Foreseeing from small pieces where a 2-RDM bound needs help: 10 electrons in 8 orbitals of [NC···H···F]⁻ with H 1.10 Å from C and 1.63 Å from F

The reacting complex [NC···H···F]⁻, with H 1.10 Å from C and 1.63 Å from F, in a straight line. It lies along z. Bond lengths in Å: C–N 1.14. We keep 10 electrons in 8 localized RHF/def2-SVP orbitals, and freeze the other 14. Filled in the mean field: 1 = σ(H–C), 2 = sp(N), 3 = πx(C–N), 4 = πy(C–N), 5 = pz(F). Empty: 6 = πx*(C–N), 7 = πy*(C–N), 8 = σ*(H–C).

H = Σ h_pq E_pq + ½ Σ (pq|rs)(E_pq E_rs − δ_qr E_ps), where E_pq = a_p†a_q + b_p†b_q, and a and b annihilate up and down electrons. Our bounds are for this finite model, defined by these rounded integrals, with h_pq = h_qp, (pq|rs) = (qp|rs) = (rs|pq) and all others zero. Repulsion integrals under 5 were replaced by their mean field. All energies are in millihartree.
h11 = −3781, h22 = −3823, h33 = −3803, h44 = −3803, h55 = −2478, h66 = −3508, h77 = −3508, h88 = −2682, h12 = 26, h15 = 12, h18 = 281, h25 = 5, h28 = 54, h36 = 149, h47 = 149, h58 = 147
(11|11) = 706, (11|22) = 254, (11|33) = 380, (11|44) = 380, (11|55) = 271, (11|66) = 447, (11|77) = 447, (11|88) = 635, (22|22) = 751, (22|33) = 487, (22|44) = 487, (22|55) = 130, (22|66) = 487, (22|77) = 487, (22|88) = 226, (33|33) = 533, (33|44) = 489, (33|55) = 164, (33|66) = 525, (33|77) = 488, (33|88) = 333, (44|44) = 533, (44|55) = 164, (44|66) = 488, (44|77) = 525, (44|88) = 333, (55|55) = 817, (55|66) = 179, (55|77) = 179, (55|88) = 372, (66|66) = 555, (66|77) = 512, (66|88) = 389, (77|77) = 555, (77|88) = 389, (88|88) = 670
(13|13) = 18, (14|14) = 18, (15|15) = 5, (16|16) = 43, (17|17) = 43, (18|18) = 138, (23|23) = 39, (24|24) = 39, (26|26) = 51, (27|27) = 51, (34|34) = 22, (36|36) = 149, (37|37) = 15, (38|38) = 8, (46|46) = 15, (47|47) = 149, (48|48) = 8, (58|58) = 49, (67|67) = 22, (68|68) = 19, (78|78) = 19
(11|12) = 10, (11|18) = −36, (11|28) = 5, (11|36) = 116, (11|47) = 116, (11|58) = −67, (22|12) = −6, (22|15) = 7, (22|18) = −40, (22|28) = −23, (22|36) = −165, (22|47) = −165, (22|58) = −17, (33|15) = 11, (33|18) = −74, (33|28) = −13, (33|36) = −46, (33|47) = −40, (33|58) = −30, (44|15) = 11, (44|18) = −74, (44|28) = −13, (44|36) = −40, (44|47) = −46, (44|58) = −30, (55|18) = 59, (55|28) = 6, (55|36) = 29, (55|47) = 29, (55|58) = 117, (66|15) = 12, (66|18) = −91, (66|28) = −12, (66|36) = −15, (66|47) = −15, (66|58) = −36, (77|15) = 12, (77|18) = −91, (77|28) = −12, (77|36) = −15, (77|47) = −15, (77|58) = −36, (88|12) = 11, (88|15) = −15, (88|18) = 42, (88|28) = 8, (88|36) = 99, (88|47) = 99, (88|58) = −57
(13|16) = 26, (13|38) = −10, (13|68) = −16, (14|17) = 26, (14|48) = −10, (14|78) = −16, (15|18) = −23, (15|58) = 7, (16|26) = −12, (16|38) = −16, (16|68) = −25, (17|27) = −12, (17|48) = −16, (17|78) = −25, (18|28) = 7, (18|36) = −31, (18|47) = −31, (18|58) = −5, (23|26) = −41, (24|27) = −41, (28|36) = 8, (28|47) = 8, (34|67) = 19, (36|47) = 120, (36|58) = −12, (37|46) = 15, (38|68) = 12, (47|58) = −12, (48|78) = 12

We want to raise a lower bound on the energy E of the lowest singlet. In a large molecule, trying every condition would be too slow. Can small pieces of it, as in the method of increments, tell us which to add? The variational 2-RDM (two-electron reduced density matrix) lower bound, or bootstrap, is a semidefinite program. Its unknowns are the one- and two-body moments (expectation values), and it minimizes ⟨H⟩ under conditions that the true state meets. The moments that it finds, the minimizer, need not be those of any state. They can be taken real, and averaged over spin rotations and the changes of orbitals' signs that leave H unchanged. We start with the sum rules ⟨N⟩ = 10, ⟨E_pq N⟩ = 10⟨E_pq⟩ and ⟨S²⟩ = 0, and with ⟨O†O⟩ ≥ 0 for every O that removes two electrons (the P condition), adds two (Q) or moves one (G). At each step we try several further conditions, and keep the cheapest that gains at least two thirds as much as the best.

For orbital 1, say, α1 = a1†a1, β1 = b1†b1, α1′ = 1 − α1, n1 = E11, m1 = 2 − n1, S1 is its spin, and z1, s1 and d1 project on zero, single and double occupation. A configuration lists the number of electrons in each orbital. The upper bound comes from a truncated configuration-interaction (CI) trial state, here multireference CISD (up to two electrons moved from 22222000 or 22112110), at −19586.375. Its main configurations, with their weights rounded down, are 22222000 93.4%, 22112110 2.1%, 22022200 1.4%, 22202020 1.4%, 02222002 0.40%, 22002220 0.12%. We build several such states with the help of full CI, which is affordable here, and pick one with a small error. Full CI also guides the search, by showing how much is left to gain. Numbers are computed in floating point unless they are called proved. Proved bounds are rounded outwards. Unproved energies and gains can be off by 1 in their last digit, as we round them so that they add up. Working uses the printed numbers, an expectation value given without working uses the unrounded moments, and a 0 may be a small number rounded.

We group each empty orbital with the filled one with which it has the largest exchange integral (pq|pq), which gives {1,8}, {2}, {3,6}, {4,7} and {5}. A piece is a few of these groups, with the other orbitals frozen at their mean-field occupations. P, Q and G are exact for two electrons or two holes, so the error starts with pairs of groups. We compare them with the lowest singlet of each such piece that has two to four empty orbitals.
piece | filled orbitals | largest integral that excites both | gap
{1,3,6,8} | σ(H–C) and πx(C–N) | (18|36) = −31 | 1.518
{1,4,7,8} | σ(H–C) and πy(C–N) | (18|47) = −31 | 1.518
{3,4,6,7} | πx(C–N) and πy(C–N) | (36|47) = 120 | 2.300
If these errors simply added, the whole bound's would be 5.336.

Step 1. P, Q and G give −19595.496, which leaves a gap of 9.121. We show a few of the moments, rounded, in units of 10⁻⁴. We mostly pick ones that differ a lot from the trial state's, or that a test below depends on.
moment | meaning | trial state | minimizer
m1n6 | holes in σ(H–C) times electrons in πx*(C–N) | 40 | 193
m1n7 | holes in σ(H–C) times electrons in πy*(C–N) | 40 | 193
m1n8 | holes in σ(H–C) times electrons in σ*(H–C) | 192 | 302
m5n8 | holes in pz(F) times electrons in σ*(H–C) | 19 | 57
n6n7 | electrons in πx*(C–N) times electrons in πy*(C–N) | 280 | 471
E81² | a pair from σ(H–C) to σ*(H–C) | −1270 | −1539
E63E74 | electrons from πx(C–N) to πx*(C–N) and from πy(C–N) to πy*(C–N) | −2837 | −3123
Against the trial state, the minimizer changes the terms of H that move no electrons by +13.55. Among the others, it saves most on moving two electrons from πx(C–N) and πy(C–N) to πx*(C–N) and πy*(C–N) (−7.15), then a pair from σ(H–C) to σ*(H–C) (−3.71), then a pair from πx(C–N) to πx*(C–N) (−2.55).
With K = n6 + n7 + n8 electrons excited, ⟨K(K − 1)⟩/⟨K⟩ would be 1 for double excitations alone. It is 1.10 in the trial state and 1.51 in the minimizer, whose excitations come in larger bunches.

To find the numbered tests, we scan thousands of simple inequalities at the minimizer, and pick a few that it breaks, favouring short ones with a large estimated gain.

(1) X = m1 + m5 − n8, or 4 less the electrons in σ(H–C), pz(F) and σ*(H–C), takes integer values, so X² ≥ X.
⟨X⟩ = ⟨m1 + m5 − n8⟩ = 180 + 33 − 157 = 56
⟨X²⟩ = ⟨m1 + m5 + n8 + 2 z1 + 2 z5 + 2 d8 + 2 m1m5 − 2 m1n8 − 2 m5n8⟩ = 180 + 33 + 157 + 2(87) + 2(11) + 2(74) + 2(18) − 2(302) − 2(57) = 32
⟨½X(X − 1)⟩ = ½(32) − ½(56) = −12, which is impossible. The trial state gives 12.7.

(2) X = α1′ + α5′ − α8 takes integer values, so X(X − 1) ≥ 0.
⟨½X(X − 1)⟩ = ⟨α8 + α1′α5′ − α1′α8 − α5′α8⟩ = 78 + 4 − 76 − 15 = −9, which is impossible. The trial state gives 6.

Erdahl's T1 condition is ⟨O†O + OO†⟩ ≥ 0 for any sum O of products of three annihilators. The three-body terms cancel. T2 is like T1, but for products of a creator followed by two annihilators. Braces limit O to some orbitals. Doublet or quartet limits O to that spin. We can ask that a few orbitals have a positive reduced density matrix, with only the electron numbers and spins that the other orbitals can complete. Its higher moments are new unknowns, shared with any other condition on those orbitals.
A condition's cost is its number of Lagrange multipliers: one for an equation or inequality, and r(r + 1)/2 for each spin block with r rows, which makes 6304 for P, Q and G. Its gain is the rise in the bound when we add it and solve again. Its gain in its piece is defined in the same way, for the piece made of its own orbitals, with the conditions kept so far that lie there.
condition | cost | gain in its piece | gain
T1 on {1,4,7,8} | 220 | 1.500 | 0.223
quartet T2 on {1,3,6,8} | 300 | 1.500 | 0.745
quartet T2 on {3,4,6,7} | 300 | 0.590 | 0.677
density matrix of {1,3,6,8} | 902 | 1.518 | 1.792
density matrix of {1,4,7,8} | 902 | 1.518 | 1.792
density matrix of {3,4,6,7} | 902 | 2.300 | 1.531
We keep the density matrix of {1,3,6,8}, and the gap falls to 7.329.

Step 2.
moment | meaning | trial state | minimizer
m1m4 | holes in σ(H–C) times holes in πy(C–N) | 15 | 163
m1n7 | holes in σ(H–C) times electrons in πy*(C–N) | 40 | 220
m1n8 | holes in σ(H–C) times electrons in σ*(H–C) | 192 | 278
S1·S7 | spin correlation of σ(H–C) and πy*(C–N) | 0 | 21
E63E74 | electrons from πx(C–N) to πx*(C–N) and from πy(C–N) to πy*(C–N) | −2837 | −3043
⟨K(K − 1)⟩/⟨K⟩ is 1.47, against 1.10 in the trial state.

The negative eigenvalues of the whole T1 matrix, over spin orbitals, add up to −898 in those units, with most weight on products of the orbitals 178 (15%), 158 (6%), 467 (5%) and 267 (5%). Those of T2 add up to −5531, led by 4†18 (3%), 7†47 (3%), 4†17 (3%) and 1†17 (2%).

(3) The spin of πy*(C–N) can couple to σ(H–C) only while that holds one electron, and S1·S7 is −¾ in a singlet and ¼ in a triplet. So S1·S7 ≤ ¼ s1.
⟨¼ s1 − S1·S7⟩ = ¼(18) − 21 = −16.5, which is impossible. The trial state gives 6.1.

(4) This tests the amplitude for moving two electrons from πy(C–N) and πy*(C–N) to σ(H–C) and σ*(H–C) with the T1 operators u = a1a5a8 and v = a4a5a7, writing (u,v) for ⟨u†v + vu†⟩.
(u,u) = ⟨α1α5α8 + α1′α5′α8′⟩ = ⟨α8 + α1′α5′ − α1′α8 − α5′α8⟩ = 74 + 4 − 70 − 14 = −6, which is already impossible
(v,v) = ⟨α4α5α7 + α4′α5′α7′⟩ = ⟨α7 + α4′α5′ − α4′α7 − α5′α7⟩ = 351 + 1 − 316 − 10 = 26
(u,v) = ⟨a1†a8†a7a4⟩ = 7
For O = 5u − v, (O,O) = 25(−6) + 26 − 10(7) = −194, which is impossible. The trial state gives 142.

condition | cost | gain in its piece | gain
T1 on {1,3,6,8} | 220 | 0.000 | 0.000
T1 on {1,4,7,8} | 220 | 1.500 | 0.375
T1 on {3,4,6,7} | 220 | 0.590 | 0.056
quartet T2 on {1,3,6,8} | 300 | 0.000 | 0.000
quartet T2 on {3,4,6,7} | 300 | 0.590 | 0.526
T1 on {1,3,5,6,8} | 875 | 0.031 | 0.268
density matrix of {1,4,7,8} | 902 | 1.518 | 1.676
quartet T2 on {1,3,5,6,8} | 1275 | 0.053 | 0.081
The last addition has raised the gain of T1 on {1,4,7,8} from 0.223 to 0.375. We keep the density matrix of {1,4,7,8}, and the gap falls to 5.653.

Step 3.
moment | meaning | trial state | minimizer
n6 | electrons in πx*(C–N) | 606 | 695
m1m2 | holes in σ(H–C) times holes in sp(N) | 3 | 88
m1n8 | holes in σ(H–C) times electrons in σ*(H–C) | 192 | 242
m5n8 | holes in pz(F) times electrons in σ*(H–C) | 19 | 47
E63E74 | electrons from πx(C–N) to πx*(C–N) and from πy(C–N) to πy*(C–N) | −2837 | −2997
⟨K(K − 1)⟩/⟨K⟩ is 1.30, against 1.10 in the trial state.

(5) This tests the amplitude for moving a pair from σ(H–C) to σ*(H–C) with the T1 operators u = a5a8b8, v = b1a5a8 and w = a1b1a5.
(u,u) = ⟨α5α8β8 + α5′α8′β8′⟩ = ⟨α5′ − α5′α8 − α5′β8 + α8β8⟩ = 45
(v,v) = ⟨β1α5α8 + β1′α5′α8′⟩ = ⟨α8 + β1′α5′ − β1′α8 − α5′α8⟩ = 0
(w,w) = ⟨α1β1α5 + α1′β1′α5′⟩ = ⟨1 − α1′ − β1′ − α5′ + α1′β1′ + α1′α5′ + β1′α5′⟩ = 9899
(u,v) = ⟨−b8†b1α5′ + b8†b1α8⟩ = −7
(u,w) = ⟨a8†b8†b1a1⟩ = −681
(v,w) = ⟨a8†a1 − a8†a1β1′ − a8†a1α5′⟩ = 60
For O = 16u + 14v + w, (O,O) = 256(45) + 196(0) + 9899 + 448(−7) + 32(−681) + 28(60) = −1829, which is impossible. The trial state gives 1866.

T2′ extends T2 by letting each of its two squares add its own single annihilators, on any of the same orbitals, to O.
From here on, if no candidate gains much, we also try T2′ on one or two pieces of three groups, which we pick by an estimate on the whole molecule.
condition | cost | gain in its piece | gain
T1 on {1,3,6,8} | 220 | 0.000 | 0.000
T1 on {3,4,6,7} | 220 | 0.590 | 0.002
quartet T2 on {3,4,6,7} | 300 | 0.590 | 0.151
T1 on {3,4,5,6,7} | 875 | 0.590 | 0.002
quartet T2 on {1,3,5,6,8} | 1275 | 0.053 | 0.001
T2′ on {1,4,7,8} | 2928 | 0.000 | 0.000
T2′ on {1,2,3,6,8} | 10455 | 0.044 | 0.680
T2′ on {1,3,4,6,7,8} | 30201 | 1.788 | 2.118
We keep T2′ on {1,3,4,6,7,8}, and the gap falls to 3.535.

Step 4.
moment | meaning | trial state | minimizer
n6 | electrons in πx*(C–N) | 606 | 656
n7 | electrons in πy*(C–N) | 606 | 656
m1n8 | holes in σ(H–C) times electrons in σ*(H–C) | 192 | 227
m5n8 | holes in pz(F) times electrons in σ*(H–C) | 19 | 44
E81² | a pair from σ(H–C) to σ*(H–C) | −1270 | −1358
Against the trial state, the minimizer changes the terms of H that move no electrons by +5.99. Among the others, it saves most on moving a pair from σ(H–C) to σ*(H–C) (−1.21), then a pair from πx(C–N) to πx*(C–N) (−1.11), then a pair from πy(C–N) to πy*(C–N) (−1.11).

The negative eigenvalues of T1 add up to −123, led by 158 (20%), 366 (9%), 477 (9%) and 118 (8%). Those of T2 add up to −1032, led by 6†18 (4%), 7†18 (4%), 2†26 (3%) and 2†27 (3%).

(6) X = β1′ + α5′ + β5′ − β8 takes integer values, so X(X − 1) ≥ 0.
⟨½X(X − 1)⟩ = ⟨β8 + β1′α5′ + β1′β5′ − β1′β8 + α5′β5′ − α5′β8 − β5′β8⟩ = 67 + 1 + 1 − 57 + 7 − 9 − 13 = −3, which is impossible. The trial state gives 6.

condition | cost | gain in its piece | gain
quartet T2 on {1,3,6,8} | 300 | 0.000 | 0.000
density matrix of {3,4,6,7} | 902 | 2.300 | 0.055
quartet T2 on {2,3,4,6,7} | 1275 | 0.713 | 0.000
T2′ on {1,4,7,8} | 2928 | 0.000 | 0.000
T2′ on {1,2,3,6,8} | 10455 | 0.044 | 0.271
T2′ on {1,3,5,6,8} | 10455 | 0.078 | 0.189
T2′ on {1,4,5,7,8} | 10455 | 0.078 | 0.189
We keep T2′ on {1,2,3,6,8}, and the gap falls to 3.264.

Step 5.
moment | meaning | trial state | minimizer
m5 | holes in pz(F) | 11 | 28
n6 | electrons in πx*(C–N) | 606 | 654
n7 | electrons in πy*(C–N) | 606 | 654
E74² | a pair from πy(C–N) to πy*(C–N) | −2457 | −2537
E81² | a pair from σ(H–C) to σ*(H–C) | −1270 | −1357

condition | cost | gain in its piece | gain
T1 on {1,4,7,8} | 220 | 0.000 | 0.000
T1 on {1,2,4,7,8} | 875 | 0.025 | 0.000
density matrix of {3,4,6,7} | 902 | 2.300 | 0.049
quartet T2 on {1,2,3,6,8} | 1275 | 0.000 | 0.000
quartet T2 on {1,3,5,6,8} | 1275 | 0.053 | 0.000
quartet T2 on {1,3,4,6,7,8} | 4095 | 0.000 | 0.000
T2′ on {1,3,5,6,8} | 10455 | 0.078 | 0.179
T2′ on {1,4,5,7,8} | 10455 | 0.078 | 0.199
We keep T2′ on {1,4,5,7,8}, and the gap falls to 3.065.

At two of the five steps, a condition with the largest gain in its piece also gained most in the whole. These five additions cost 52915. Leaving out each addition in turn would lose 0.008, 0.003, 1.713, 0.281 and 0.199. For comparison, P, Q and G would leave 4.495 with all of T1 at a cost of 15792, or 1.595 with all of T2′ at a cost of 164856.

For the conditions that we kept, the Lagrange multipliers write H as a constant plus terms with nonnegative expectation values (a sum-of-squares certificate, too long to print). Rounding them and the trial state, checking in exact arithmetic and rounding the result outwards proves −19589.441 ≤ E ≤ −19586.375.
Evaluating the certificate in the trial state shows where the remaining gap is, rounded so as to add up: 0.208 in P, 0.345 in Q, 0.925 in G, 0.044 in the density matrix of {1,3,6,8}, 0.025 in the density matrix of {1,4,7,8}, 1.015 in T2′ on {1,3,4,6,7,8}, 0.222 in T2′ on {1,2,3,6,8} and 0.281 in T2′ on {1,4,5,7,8}. Full CI gives −19587.226, so 0.851 of the gap is the trial state's own error.